Completing the square for a quartic single well

(a) A particle on the line has H = −d²/dx² + V with V = 9x⁴ + x³ (ħ²/2m = 1). E₀ is its lowest energy. Bound E₀ from below by factorizing H, and from above by a trial state.
(b) As in (a), with V = 9x⁴ + 2x³.
(c) As in (a), with V = 9x⁴ + 9x³.

Bounds are rounded outwards (lower ones down, upper ones up). Gaps, and the percentages by which bounds miss, come from the rounded numbers as printed.

(a) For real W(x), integrating ‖ψ′ + Wψ‖² by parts gives H = A†A + U, with A = d/dx + W and U = V + W′ − W². As A†A ≥ 0, E₀ ≥ inf U, and a number lies under U if the difference can be written with no negative term.

With W = ax, U = 9x⁴ + x³ − a²x² + a, and inf U is largest near a = 1.96. For W = 2x,
  W′ = 2 and W² = 4x²
  U = 9x⁴ + x³ − 4x² + 2
  U − 7/5 = 9x⁴ + x³ − 4x² + 3/5 = 9(x² + x/18 − 1/4)² + (5/12)(x + 3/10)² + x²/18 ≥ 0
so E₀ ≥ 7/5 = 1.4.

Upper bound. The mean energy of any trial state is at least E₀. Take ψ = φ = e^(−3x²/2), so that ψ′/φ = −3x. Averaging over the normalized φ², x is Gaussian with mean 0 and variance 1/6, so ⟨x²⟩ = 1/6, ⟨x³⟩ = 0 and ⟨x⁴⟩ = 1/12. Then
  kinetic = ⟨9x²⟩ = 3/2
  potential = ⟨9x⁴ + x³⟩ = 3/4
and E₀ ≤ 3/2 + 3/4 = 9/4 = 2.25.

So 1.40 ≤ E₀ ≤ 2.25, a gap of 39% of the zero-point energy (2.20). Numerically (uncertified) E₀ ≈ 2.198. On the same scale the lower bound misses it by 36%, and the upper by 2.4%. In the numerical state, ⟨A†A⟩ makes up 21% of E₀ − 7/5 and ⟨U − 7/5⟩ the other 79%.

(b) With W = ax, U = 9x⁴ + 2x³ − a²x² + a, and inf U is largest near a = 1.83. For W = 2x,
  W′ = 2 and W² = 4x²
  U = 9x⁴ + 2x³ − 4x² + 2
  U − 5/4 = 9x⁴ + 2x³ − 4x² + 3/4 = 9(x² + x/9 − 1/4)² + (1/3)(x + 3/4)² + x²/18 ≥ 0
so E₀ ≥ 5/4 = 1.25.

Upper bound. Take ψ = φ = e^(−3(x + 1/12)²/2), so that ψ′/φ = −3x − 1/4. Averaging over the normalized φ², x is Gaussian with mean −1/12 and variance 1/6, so ⟨x⟩ = −1/12, ⟨x²⟩ = 25/144, ⟨x³⟩ = −73/1728 and ⟨x⁴⟩ = 1873/20736. Then
  kinetic = ⟨9x² + 3x/2 + 1/16⟩ = 25/16 − 1/8 + 1/16 = 3/2
  potential = ⟨9x⁴ + 2x³⟩ = 1873/2304 − 73/864 = 5035/6912
and E₀ ≤ 3/2 + 5035/6912 = 15403/6912 < 2.23.

So 1.25 ≤ E₀ ≤ 2.23, a gap of 45% of the zero-point energy (2.18). Numerically (uncertified) E₀ ≈ 2.176. On the same scale the lower bound misses it by 42%, and the upper by 2.5%. In the numerical state, ⟨A†A⟩ makes up 19% of E₀ − 5/4 and ⟨U − 5/4⟩ the other 81%.

(c) With W = ax², U = (9 − a²)x⁴ + 9x³ + 2ax, and inf U is largest near a = −0.612. For W = −x²,
  W′ = −2x and W² = x⁴
  U = 8x⁴ + 9x³ − 2x
  U + 2/5 = 8x⁴ + 9x³ − 2x + 2/5 = 8(x² + 9x/16 − 1/5)² + (1/8)(x − 4/5)² + 87x²/160 ≥ 0
so E₀ ≥ −2/5 = −0.4.

With W = bx + a, U = 9x⁴ + 9x³ − b²x² − 2abx + b − a², and inf U is largest near a = 0.754 and b = 1.66. For W = 5x/3 + 2/3,
  W′ = 5/3 and W² = 25x²/9 + 20x/9 + 4/9
  U = 9x⁴ + 9x³ − 25x²/9 − 20x/9 + 11/9
  U − 1/5 = 9x⁴ + 9x³ − 25x²/9 − 20x/9 + 46/45 = 9(x² + x/2 − 3/10)² + (67/180)(x + 43/67)² + 296/5025 ≥ 0
so E₀ ≥ 1/5 = 0.2.

Upper bound. Take ψ = φ = e^(−3(x + 1/3)²/2), so that ψ′/φ = −3x − 1. Averaging over the normalized φ², x is Gaussian with mean −1/3 and variance 1/6, so ⟨x⟩ = −1/3, ⟨x²⟩ = 5/18, ⟨x³⟩ = −11/54 and ⟨x⁴⟩ = 67/324. Then
  kinetic = ⟨9x² + 6x + 1⟩ = 5/2 − 2 + 1 = 3/2
  potential = ⟨9x⁴ + 9x³⟩ = 67/36 − 11/6 = 1/36
and E₀ ≤ 3/2 + 1/36 = 55/36 < 1.53.

So 0.20 ≤ E₀ ≤ 1.53, a gap of 56% of the zero-point energy (2.36). Numerically (uncertified) E₀ ≈ 1.409. On the same scale the lower bounds −0.40 and 0.20 miss it by 77% and 51%, and the upper by 5.1%. In the numerical state, and for the last W, ⟨A†A⟩ makes up 17% of E₀ − 1/5 and ⟨U − 1/5⟩ the other 83%.